The transverse-field Ising model on a hexagonal antiprism, at Γ = 1

With Pauli matrices on 12 sites, H = C − Γ Σ Xᵢ and C = Σ J ZᵢZⱼ over 24 bonds:
J = 1 on 1–2, 1–6, 2–3, 3–4, 4–5, 5–6, 7–8, 7–12, 8–9, 9–10, 10–11, 11–12
J = −1 on 1–7, 1–8, 2–8, 2–9, 3–9, 3–10, 4–10, 4–11, 5–11, 5–12, 6–7, 6–12
Bound the lowest energy E₀.

Bounds are rounded outwards (lower ones down, upper ones up), and the values g(b) are rounded down before they are summed. Errors come from the printed bounds.

C is least, −12, in 4 configurations, such as {1,3,5,7,9,11} down, which frustrates 1–8, 2–9, 3–10, 4–11, 5–12, 6–7. So −12 − 12×1 = −24 ≤ E₀ ≤ −12. Give each site half of its bonds' energy, of size at most ½Σ|J|. Xᵢ anticommutes with that, so E₀ ≥ −12×√(1² + 2²) ≥ −26.833. That ignores frustration. Sharing out only 0.3C, and bounding the rest by C's minimum, E₀ ≥ −0.7×12 − 12×√(1² + 0.6²) ≥ −22.395.

No off-diagonal element is positive, so E₀ ≥ min Hψ/ψ over configurations, for any ψ > 0 (Barta). Take ψ = r^(C/2) with r = 0.73. If flipping site i raises C by 2bᵢ, then Hψ/ψ = Σ g(bᵢ) with g(b) = −b/2 − 0.73ᵇ, which is at least −2.284 at b = 4, −1.533 at 2, −1 at 0, −0.877 at −2, −1.522 at −4. The worst configuration at each value of C:
C | configurations | down spins of the worst | Hψ/ψ
−12 | 4 | {1,3,5,7,9,11} | 12g(2) ≥ −18.396
−8 | 330 | {1,3,4,6,7,10} | 4g(4) + 8g(0) ≥ −17.136
−4 | 1212 | {2,3,4,6,7,9} | 2g(4) + 4g(2) + 2g(0) + 4g(−2) ≥ −16.208
0 | 1288 | {1,3,4,5,7,9} | 6g(2) + 2g(0) + 2g(−2) + 2g(−4) ≥ −15.996
4 | 828 | {1,3,4,5,7} | g(4) + 3g(2) + 2g(0) + 3g(−2) + 3g(−4) ≥ −16.08
8 | 276 | {1,2,3,4,6,7} | 2g(4) + 2g(0) + 4g(−2) + 4g(−4) ≥ −16.164
12 | 132 | {1…5,7} | 2g(2) + 2g(0) + 2g(−2) + 6g(−4) ≥ −15.952
16 | 24 | {1…5} | g(4) + 4g(−2) + 7g(−4) ≥ −16.446
24 | 2 | {1…6} | 12g(−4) ≥ −18.264
So Barta's bound is E₀ ≥ −18.396.

The eigenvector certifies −15.91744 ≤ E₀ ≤ −15.91743. It has mean X ≈ 0.76, and weight ≈ 0.12 on the 4 minima of C. Optimized Barta and Rayleigh bounds, with sizes counted after symmetry, and errors from that upper end relative to the 3.91743 that it gains below −12:
  log ψ ∝ C (1 parameter): −18.386 (63%) and −15.735 (4.7%)
  a weight per bond (2 parameters): −17.372 (37%) and −15.798 (3.0%)
  + ZᵢZⱼ at distance 2 (4 parameters): −16.568 (17%) and −15.896 (0.55%)
  + all ZᵢZⱼ (6 parameters): −16.420 (13%) and −15.901 (0.42%)
  + any function of each bᵢ (8 parameters): −16.220 (7.7%) and −15.9104 (0.18%)
Minimizing ⟨H⟩ subject only to ⟨O†O⟩ ≥ 0 needs no enumeration. It gives −16.509 (15%; 19 moments) with O spanned by 1 and single Paulis, −16.509 (15%; 43 moments) with bond ZZ too and −16.019 (2.6%; 289 moments, 0.7 s) with all bond strings.

The two simple lower bounds at other fields, each retuned, with wC shared out among the sites and the rest bounded by C's minimum:
Γ | w | anticommutation ≥ | r | Barta ≥ | E₀ ≤
0.25 | 0.05 | −14.64 | 0.535 | −12.86 | −12.18
3 | 0.85 | −43.18 | 0.869 | −39.19 | −37.64
10 | 1 | −122.38 | 0.9536 | −121.13 | −120.56